At which order in the interaction does each density-matrix bound fail? H₂PNH₂ with its H1–N–P–H3 dihedral at 120°, (6e, 6o)

The model geometry is C1, with these bond lengths in Å: P–N 1.70; N–H1 1.01; N–H2 1.01; P–H3 1.43; P–H4 1.43. Angles: H1–N–P 123°, H2–N–P 117°, H3–P–N 100°, H4–P–N 103°. Dihedrals: H1–N–P–H3 −58°, H2–N–P–H3 153°, H4–P–N–H1 37°. From there the two halves turn rigidly about P–N, until the dihedral H1–N–P–H3 is 120°. H is the Coulomb Hamiltonian of 6 electrons in the 6 active orbitals of a singlet CASSCF/cc-pVDZ solution, with 10 inner orbitals kept full. The orbitals listed are the canonical Hartree–Fock orbitals of this H. This finite model is defined by its integrals in double precision, and its lower bounds say nothing about the continuum.

Orbitals (main atomic weights):
1: σ(N–H2); N 2p 47%, H2 1s 23%
2: σ(P–N, N–H2); N 2p 55%, P 3p 24%
3: σ(P–H3); H3 1s 46%, P 3p 36%
4: σ*(P–H3); H3 1s 45%, P 3p 37%
5: σ*(P–N); P 3p 38%, N 2s 15%, non-valence 27%
6: σ*(N–H2); H2 1s 50%, N 2p 32%

The determinant Φ with occupations |222000⟩ lies at −397.5046 hartree. E is H's lowest singlet eigenvalue, in millihartree (mEh) from there, and −E will be called the correlation energy. Now let F be Φ's Fock operator and H(λ) = F + λ(H − F), with integrals again in double precision. E(λ) is its lowest singlet eigenvalue minus ⟨Φ|H(λ)|Φ⟩. How do the lower bounds on E(λ)/λ² depend on λ?

Energy bounds are rounded outwards (lower ones down, upper ones up). The gaps and percentages that follow come from the printed numbers, and are rounded up where marked ≤.

⟨H⟩ is linear in the one- and two-electron density matrices (the moments), so its minimum under conditions that every state obeys is a lower bound, here certified in interval arithmetic. The minimizing moments are called the optimum. With annihilators a, occupations n = a†a and their total N, ⟨B†B⟩ ≥ 0 for any linear combination B of monomials aa (D), a†a† (Q) or a†a (G). For aaa (T1) or a†aa (T2), the three-electron terms cancel in ⟨B†B + BB†⟩ ≥ 0. The moments are spin-invariant, and obey the sum rules ⟨X(N − 6)⟩ = ⟨XS_z⟩ = 0 for X = 1 or a†a.

The orbital energies are −784, −595, −520, 547, 706, 767 mEh. As λ → 0, E/λ² tends to the MP2 energy. In it, moving electrons i,j → a,b gives −c(x² + y² − xy)/Δ, with the repulsion integrals x = (i,a|j,b) and y = (i,b|j,a), the rise Δ in orbital energies, and c = 1, 2 or 4 orderings of the indices. The largest terms are:
3,3 → 4,4: (3,4|3,4) = 125, so −125²/2134 = −7.3
1,2 → 5,6: (1,5|2,6) = −59 and (1,6|2,5) = 4, so −4×(59² + 4² + 59×4)/2852 = −5.2
1,2 → 6,6: (1,6|2,6) = 73, so −2×73²/2913 = −3.7
2,2 → 6,6: (2,6|2,6) = 96, so −96²/2724 = −3.4
1,1 → 6,6: (1,6|1,6) = 90, so −90²/3102 = −2.6
1,1 → 5,5: (1,5|1,5) = 85, so −85²/2980 = −2.4
1,1 → 5,6: (1,5|1,6) = −60, so −2×60²/3041 = −2.4
From unrounded integrals, all terms add up to −40.25 (uncertified).

Bounds on E/λ², from above by the numerically exact full-CI state Ψ, with each gap as a share of that correlation energy. Pauli caps each spin orbital at one electron, and – was not solved.
λ | weight of Φ | upper | D+Pauli | DQ | DG | DQG | DQG+T1 | DQG+T1+T2
1/32 | 0.99999 | −40.5760 | −29738 (73190%) | −137.6 (239%) | −42.455 (4.6%) | −41.529 (2.3%) | −40.6357 (0.15%) | –
1/16 | 0.99994 | −40.9126 | −15135 (36893%) | −137.1 (235%) | −42.813 (4.6%) | −41.879 (2.4%) | −40.9717 (0.14%) | –
1/8 | 0.9997 | −41.6041 | −7834 (18730%) | −136.2 (227%) | −43.550 (4.7%) | −42.602 (2.4%) | −41.6632 (0.14%) | −41.6043 (≤ 0.00049%)
1/4 | 0.9989 | −43.0655 | −4191 (9632%) | −134.6 (213%) | −45.12 (4.8%) | −44.137 (2.5%) | −43.1301 (0.15%) | −43.0663 (0.0019%)
1/2 | 0.9949 | −46.3516 | −2382 (5039%) | −133.0 (187%) | −48.68 (5.0%) | −47.628 (2.8%) | −46.4548 (0.22%) | −46.3574 (0.013%)
1 | 0.971 | −54.9552 | −1492 (2615%) | −145.0 (164%) | −58.19 (5.9%) | −56.97 (3.7%) | −55.307 (0.64%) | −55.0128 (0.10%)
2 | 0.686 | −92.173 | −1162 (1161%) | −728 (690%) | −99.09 (7.5%) | −97.47 (5.7%) | −93.796 (1.8%) | −92.876 (0.76%)
−1/2 | 0.9970 | −35.6338 | −2702 (7483%) | −147.5 (314%) | −37.285 (4.6%) | −36.487 (2.4%) | −35.7462 (0.32%) | −35.6349 (0.0031%)
−1 | 0.990 | −32.0043 | −1682 (5156%) | −159.8 (399%) | −33.571 (4.9%) | −32.868 (2.7%) | −32.211 (0.65%) | −32.0089 (0.014%)
seconds at λ = 1 | – | – | 0.08 | 0.1 | 0.2 | 0.3 | 0.4 | 2.3

If a gap in E goes as λᵖ, then doubling λ multiplies the gap in E/λ² by 2ᵖ⁻².
conditions | λ | p
D+Pauli | 1/32 to 1/16 | 2 + log₂(15094.0874/29697.424) = 1.0
DQ | 1/32 to 1/16 | 2 + log₂(96.1874/97.024) = 2.0
DG | 1/32 to 1/16 | 2 + log₂(1.9004/1.879) = 2.0
DQG | 1/32 to 1/16 | 2 + log₂(0.9664/0.953) = 2.0
DQG+T1 | 1/32 to 1/16 | 2 + log₂(0.0591/0.0597) = 2.0
DQG+T1+T2 | 1/2 to 1 | 2 + log₂(0.0576/0.0058) = 5.3
To judge by these couplings: D+Pauli fails already at first order; DQ, DG, DQG and DQG+T1 get the second-order (MP2) term wrong; DQG+T1+T2 has an error that falls much faster than λ².

An eigenvalue is the least value of a condition's mean square over B with coefficients of norm 1. These are uncertified, like the moments below (– if above −10⁻⁵).
λ | 1/8 | 1/4 | 1/2 | 1 | 2 | −1/2 | −1
G at the DQ optimum | −0.0035 | −0.013 | −0.046 | −0.19 | −2.0 | −0.062 | −0.25
T1 at the DQG optimum | −0.00001 | −0.00007 | −0.00034 | −0.0022 | −0.029 | −0.00021 | −0.00081
T2 at the DQG optimum | −0.00002 | −0.00011 | −0.00057 | −0.0039 | −0.046 | −0.00036 | −0.0019

At λ = 1/4, the DQ optimum violates G, for example on orbitals 3 [σ(P–H3)] and 4 [σ*(P–H3)]. Take B₁ = a†₄↓a₃↓ and B₂ = a†₃↑a₄↑.
rounded mean of | Ψ | DQ
B₁†B₁ = n₃↓(1−n₄↓) = n₃↓ − n₃↓n₄↓ | 0.9996 | 0.9977
B₂†B₂ = (1−n₃↑)n₄↑ = n₄↑ − n₃↑n₄↑ | 0.0003 | −0.0002
B₁†B₂ = a†₃↓a₄↓a†₃↑a₄↑ = a†₃↑a†₃↓a₄↓a₄↑ | −0.0161 | −0.0368
The last column's −0.0002 for B₂ is already impossible, and the cross term makes it worse. For B = B₁ + 17B₂, ⟨B†B⟩ = 0.9977 − 289×0.0002 − 34×0.0368 = −0.3113, against 0.5389 in Ψ.

At λ = 1/4, the DQG optimum violates T1, for example on orbitals 1 [σ(N–H2)], 2 [σ(P–N, N–H2)], 3 [σ(P–H3)], 4 [σ*(P–H3)] and 5 [σ*(P–N)]. Take B₁ = a₄↑a₂↑a₁↑, B₂ = a₅↑a₃↑a₂↑ and B₃ = a₄↑a₃↑a₁↑ (braces are anticommutators).
rounded mean of | Ψ | DQG
{B₁†, B₁} = n₁↑n₂↑n₄↑ + (1−n₁↑)(1−n₂↑)(1−n₄↑) = 1 − n₁↑ − n₂↑ − n₄↑ + n₁↑n₂↑ + n₁↑n₄↑ + n₂↑n₄↑ | 0.000323 | 0.000265
{B₂†, B₂} = n₂↑n₃↑n₅↑ + (1−n₂↑)(1−n₃↑)(1−n₅↑) | 0.000158 | 0.000170
{B₃†, B₃} = n₁↑n₃↑n₄↑ + (1−n₁↑)(1−n₃↑)(1−n₄↑) | 0.000045 | 0.000038
{B₁†, B₂} = −[n₂↑ + (1−n₂↑)]a†₁↑a†₄↑a₅↑a₃↑ = −a†₁↑a†₄↑a₅↑a₃↑ | 0.000046 | 0.000046
{B₁†, B₃} = [n₁↑n₄↑ − (1−n₁↑)(1−n₄↑)]a†₂↑a₃↑ = −(1 − n₁↑ − n₄↑)a†₂↑a₃↑ | 0.000086 | 0.000095
{B₂†, B₃} = [n₃↑ + (1−n₃↑)]a†₂↑a†₅↑a₄↑a₁↑ = a†₂↑a†₅↑a₄↑a₁↑ | −0.000041 | −0.000049
For B = B₁ − B₂ − 2B₃, the last column gives ⟨B†B + BB†⟩ = 0.000265 + 0.000170 + 4×0.000038 − 2×0.000046 − 4×0.000095 − 4×0.000049 = −0.000081, against 0.000061 in Ψ.

At λ = 1/4, the DQG optimum violates T2, for example on orbitals 1 [σ(N–H2)], 2 [σ(P–N, N–H2)] and 6 [σ*(N–H2)]. Take B₁ = a†₁↓a₆↑a₂↑ and B₂ = a†₁↓a₆↑a₁↑.
rounded mean of | Ψ | DQG
{B₁†, B₁} = (1−n₁↓)n₂↑n₆↑ + n₁↓(1−n₂↑)(1−n₆↑) = n₁↓ − n₁↓n₂↑ − n₁↓n₆↑ + n₂↑n₆↑ | 0.000203 | 0.000164
{B₂†, B₂} = n₁↑(1−n₁↓)n₆↑ + (1−n₁↑)n₁↓(1−n₆↑) | 0.000160 | 0.000150
{B₁†, B₂} = [(1−n₁↓)n₆↑ − n₁↓(1−n₆↑)]a†₂↑a₁↑ = −(n₁↓ − n₆↑)a†₂↑a₁↑ | −0.000171 | −0.000166
In the last column the cross term's size exceeds the Cauchy–Schwarz limit √(0.000164×0.000150) = 0.000157. For B = B₁ + B₂, ⟨B†B + BB†⟩ = 0.000164 + 0.000150 − 2×0.000166 = −0.000018, against 0.000021 in Ψ.

At λ = 2, the DQ optimum violates G, for example on orbitals 1 [σ(N–H2)], 4 [σ*(P–H3)] and 5 [σ*(P–N)]. Take B₁ = a†₁↑a₄↓ and B₂ = a†₁↑a₅↓.
rounded mean of | Ψ | DQ
B₁†B₁ = (1−n₁↑)n₄↓ = n₄↓ − n₁↑n₄↓ | 0.021 | −0.005
B₂†B₂ = (1−n₁↑)n₅↓ = n₅↓ − n₁↑n₅↓ | 0.049 | −0.024
B₁†B₂ = (1 − n₁↑)a†₄↓a₅↓ | −0.009 | −0.514
The last column's −0.024 for B₂ is already impossible, and the cross term makes it worse. For B = B₁ + B₂, ⟨B†B⟩ = −0.005 − 0.024 − 2×0.514 = −1.057, against 0.052 in Ψ.

At λ = −1, the DG optimum violates Q, for example on orbitals 1 [σ(N–H2)], 2 [σ(P–N, N–H2)], 5 [σ*(P–N)] and 6 [σ*(N–H2)]. Take B₁ = a†₅↑a†₅↓, B₂ = a†₆↑a†₆↓, B₃ = a†₁↑a†₁↓ and B₄ = a†₂↑a†₂↓.
rounded mean of | Ψ | DG
B₁†B₁ = (1−n₅↑)(1−n₅↓) = 1 − n₅↑ − n₅↓ + n₅↑n₅↓ | 0.9951 | 0.9954
B₂†B₂ = (1−n₆↑)(1−n₆↓) = 1 − n₆↑ − n₆↓ + n₆↑n₆↓ | 0.9949 | 0.9951
B₃†B₃ = (1−n₁↑)(1−n₁↓) = 1 − n₁↑ − n₁↓ + n₁↑n₁↓ | 0.0016 | 0.0023
B₄†B₄ = (1−n₂↑)(1−n₂↓) = 1 − n₂↑ − n₂↓ + n₂↑n₂↓ | 0.0016 | 0.0020
B₁†B₂ = a₅↓a₅↑a†₆↑a†₆↓ = a†₆↑a†₆↓a₅↓a₅↑ | 0.0007 | 0.0015
B₁†B₃ = a₅↓a₅↑a†₁↑a†₁↓ = a†₁↑a†₁↓a₅↓a₅↑ | 0.0230 | 0.0317
B₁†B₄ = a₅↓a₅↑a†₂↑a†₂↓ = a†₂↑a†₂↓a₅↓a₅↑ | 0.0198 | 0.0243
B₂†B₃ = a₆↓a₆↑a†₁↑a†₁↓ = a†₁↑a†₁↓a₆↓a₆↑ | 0.0225 | 0.0262
B₂†B₄ = a₆↓a₆↑a†₂↑a†₂↓ = a†₂↑a†₂↓a₆↓a₆↑ | 0.0282 | 0.0353
B₃†B₄ = a₁↓a₁↑a†₂↑a†₂↓ = a†₂↑a†₂↓a₁↓a₁↑ | 0.0008 | 0.0002
For B = B₁ + B₂ − 12B₃ − 14B₄, the last column gives ⟨B†B⟩ = 0.9954 + 0.9951 + 144×0.0023 + 196×0.0020 + 2×0.0015 − 24×0.0317 − 28×0.0243 − 24×0.0262 − 28×0.0353 + 336×0.0002 = −0.2745, against 0.3682 in Ψ.

The DQ gap is 28 times the DG gap with repulsion (λ = 1), and 82 times it with attraction (λ = −1).